Temple and Schur bounds for Fe₅ as an edge-capped cubane

All 5 sites are Fe³⁺ (s = 5/2). H = Σ J Sᵢ·Sⱼ over 8 bonds (model values, cm⁻¹):
J = 60 on 1–5, 2–5
J = 50 on 1–3, 1–4, 2–3, 2–4
J = 45 on 3–4
J = 40 on 1–2
Bound E(S), the lowest energy of total spin S, and find the ground state's spin.

Bounds are rounded outwards (lower ones down, upper ones up), and the squared elements w and the terms of Schur's sum are rounded up. Errors and differences come from the printed numbers.

With S(…) summing spins, H is H₀ = 40 S₁·S₂ + 45 S₃·S₄ + 50 S(1,2)·S(3,4,5) plus V = 10 S₁·S₅ + 10 S₂·S₅. If S(1,2), S(3,4) and S(3,4,5) have spins a, b and c, H₀ has Kambe's levels ε = −5 a(a+1) + 22.5 b(b+1) − 25 c(c+1) + 25 S(S+1) − 743.75. Piece by piece,
  10 S₅·S(1,2) ≥ −10×(5/2)×(5 + 1) = −150
So V ≥ −150.

By Weyl, a sector's nth level is at least its nth ε − 150; ρ is this bound for n = 2. Its first Kambe state has ⟨H⟩ = η ≥ E, where each bond of V adds J × projection factors × the dot product of the groups it joins. V's squared elements w to other states follow from 6j symbols, and only nonzero ones are listed. Temple gives E ≥ η − Σw/(ρ − η) if η < ρ. The Schur complement gives E ≥ L if L < ρ and Σ w/(ε − 150 − L) ≤ η − L.

S = 5/2, 111 multiplets: (a, b, c) = (5, 5, 15/2) at ε = −1593.75, (5, 4, 13/2) at −1443.75, (4, 4, 13/2) at −1393.75, (5, 3, 11/2) at −1298.75, …
  η = −1593.75 + 10×(1/2)×(1/3)×(−85/2) + 10×(1/2)×(1/3)×(−85/2) = −20825/12, between −1735.4167 and −1735.4166, and ρ = −1593.75.
  To (5, 5, 13/2) at −1218.75: w = (10 + 10)²×50/63 < 317.5
  Temple: E ≥ −1735.4167 − 317.5/141.6666 ≥ −1737.658.
  Schur: L = −1736.281 works, as 317.5/367.531 ≤ 0.8639 ≤ 0.8643.

S = 3/2, 84 multiplets: (a, b, c) = (5, 4, 13/2) at ε = −1568.75, (5, 3, 11/2) at −1423.75, (4, 3, 11/2) at −1373.75, (5, 5, 13/2) at −1343.75, …
  η = −1568.75 + 10×(1/2)×(5/13)×(−75/2) + 10×(1/2)×(5/13)×(−75/2) = −89075/52, between −1712.9808 and −1712.9807, and ρ = −1573.75.
  To (5, 4, 11/2) at −1243.75: w = (10 + 10)²×175/338 < 207.2
  Temple: E ≥ −1712.9808 − 207.2/139.2307 ≥ −1714.469.
  Schur: L = −1713.629 works, as 207.2/319.879 ≤ 0.6478 ≤ 0.6482.

Diagonalization certifies −1736.17724 ≤ E(5/2) ≤ −1736.17723. Errors from that upper end, relative to η − E ≈ −1735.4166 + 1736.17723 = 0.76063, with Schur and Ritz keeping the lowest Kambe states exactly:
  Weyl: ≥ −1743.75 (996%)
  Temple: ≥ −1737.658 (195%)
  1 to 5 states: ≥ −1736.281 (14%), ≤ −1735.4166 (100%)
  9 to 17 states: ≥ −1736.17755 (0.042%), ≤ −1736.1748 (0.32%)
Second-order perturbation theory, −1735.4166 − 317.5/375 ≈ −1736.263, is too low by 11% of η − E.

For other spins Weyl gives E(1/2) ≥ −1648.75 from (5, 3, 11/2), E(7/2) ≥ −1568.75 from (5, 5, 15/2), E(9/2) ≥ −1343.75 from (5, 5, 15/2), and no less for the rest. So S = 5/2 is lowest, by between −1713.629 + 1736.17723 = 22.54823 and −1712.9807 + 1736.17724 = 23.19654 cm⁻¹.